Barta bounds for the 2pπ level of ArH¹⁸⁺ at R = 0.8

An electron in ℝ³ has H = −½Δ − 18/r_A − 1/r_B in atomic units, with A and B fixed 0.8 apart. With ξ = (r_A+r_B)/0.8 and η = (r_B−r_A)/0.8, 2pπ is ρe^(iφ)f(ξ)g(η), in cylindrical ρ and φ, where f has no node and g has no node. We enclose its energy E without any integral.

Bounds are rounded outwards (lower ones down, upper ones up). Gaps come from the printed bounds.

The atomic ψ = ρe^(iφ)exp(−9r_A) has Hψ/ψ = −81/2 − 1/r_B, which has no floor. With both cusps, ρe^(iφ)exp(−9r_A − (1/2)r_B) has Hψ/ψ = −325/8 − (9/2)cos θ, where AB subtends θ at the electron, so −361/8 ≤ E ≤ −289/8.

For E = −(25/8)p², 2r_Ar_B(H−E) acts on fg as the sum of
X = −(ξ²−1)∂² − 4ξ∂ + p²(ξ²−1) − 15.2ξ and Y = −(1−η²)∂² + 4η∂ + p²(1−η²) − 13.6η.
X's lowest eigenvalue α and Y's lowest β grow with p and cancel at 2pπ, so α + β ≥ 0 at some p proves E ≥ −(25/8)p². By Barta's inequality they lie within the ranges of Xf/f and Yg/g for positive trial functions.

From below, take p = 3.665, t = (ξ−1)/(ξ+1) in [0,1), and f = (ξ+1)^(0.074) e^(−3.665ξ)h(t). Then Xf/f has the term (7.33×2.074 − 15.2)ξ ≥ 0.00242, and the rest is −0.6904 − 0.0795t − [t(1−t)²h″ + (2 − 16.512t − 0.148t²)h′]/h. Put h = exp(∫v dt) with v = 0.005. That makes the rest
−0.7004 + 0.0031t + 0.0008t² − (3×10⁻⁵)t³,
which runs from −0.7004 at t = 0 to −0.6966 at 1. Adding the ξ term's 0.00242, α ≥ −0.698.
Put g = exp(∫v dη) with v = 3.419 + 0.199η. Then Yg/g = 13.4322 − 13.6η − 13.4322η² − (1−η²)(11.8886 + 1.3608η + 0.0396η²) + 4η(3.419 + 0.199η)
= 1.5437 − 1.2848η − 0.7873η² + 1.3608η³ + 0.0396η⁴,
whose turning and end values are 0.7200 at η = −1, 1.8455 at −0.40, 0.7228 at 0.77 and 0.8720 at 1. So β ≥ 0.720, α + β ≥ 0.022, and E ≥ −(25/8)(3.665)² ≥ −41.98. Here and below, coefficients are shown rounded, but each step and value uses the exact ones.

From above, take p = 3.64, and f = (ξ+1)^(0.08) e^(−3.64ξ)h(t). Then Xf/f has the term (7.28×2.08 − 15.2)ξ ≤ −0.0576, and the rest is −0.7424 − 0.0864t − [t(1−t)²h″ + (2 − 16.4t − 0.16t²)h′]/h. Put h = exp(∫v dt) with v = 0.01. That makes the rest
−0.7624 + 0.0775t + 0.0018t² − 0.0001t³,
which runs from −0.7624 at t = 0 to −0.6832 at 1. Adding the ξ term's −0.0576, α ≤ −0.740.
Put g = exp(∫v dη) with v = 3.55 + 0.03η. Then Yg/g = 13.2496 − 13.6η − 13.2496η² − (1−η²)(12.6325 + 0.213η + 0.0009η²) + 4η(3.55 + 0.03η)
= 0.6171 + 0.387η − 0.498η² + 0.213η³ + 0.0009η⁴,
which runs from −0.4800 at η = −1 to 0.7200 at 1. So β ≤ 0.720, α + β ≤ −0.02, and E ≤ −(25/8)(3.64)² ≤ −41.40.

At p = 3.665, α's floor −0.698 becomes −0.77 without the coefficient 0.005. At p = 3.665, β's floor 0.720 becomes −12.81 without the coefficient 3.419 and −0.08 without the coefficient 0.199. Without (ξ+1)^(0.074), Xf/f would fall like −0.54ξ and give no bound.

Tuning p and the polynomials in the two exponents, of the listed degrees in t and η, gives these bounds on E. It starts from a fit to the finite-difference results below. The slack is how far the floors lie under α and β at the true p.
degrees | lower | upper | gap/(−E) | slack under α, β | time
0, 0 | −144 | −8 | 326% | 0.08, 14 | 2 ms
0, 1 | −45.2 | −41.6 | 8.6% | 0.08, 0.8 | 20 ms
1, 2 | −41.91 | −41.70 | 0.50% | 5×10⁻⁶, 0.07 | 50 ms
1, 3 | −41.744 | −41.713 | 0.074% | 5×10⁻⁶, 0.01 | 50 ms
2, 4 | −41.7186 | −41.7148 | 0.0091% | <10⁻⁶, 0.001 | 70 ms
3, 6 | −41.71549 | −41.71534 | 0.00036% | <10⁻⁶, 4×10⁻⁵ | 0.1 s
4, 8 | −41.7153814 | −41.7153720 | 2.3×10⁻⁵% | <10⁻⁶, 2×10⁻⁶ | 0.2 s

Finite differences, uncertified, give E ≈ −41.7154 and α = −β ≈ −0.7563. At degree 2, the best Yg/g touches its floor at −1.00 (weight 0.05) and 0.77 (weight 0.95), the weights being the Lagrange multipliers of the search for the highest floor. As a distribution these have ⟨η⟩ = 0.68 and ⟨η²⟩ = 0.61, against the true 0.74 and 0.58.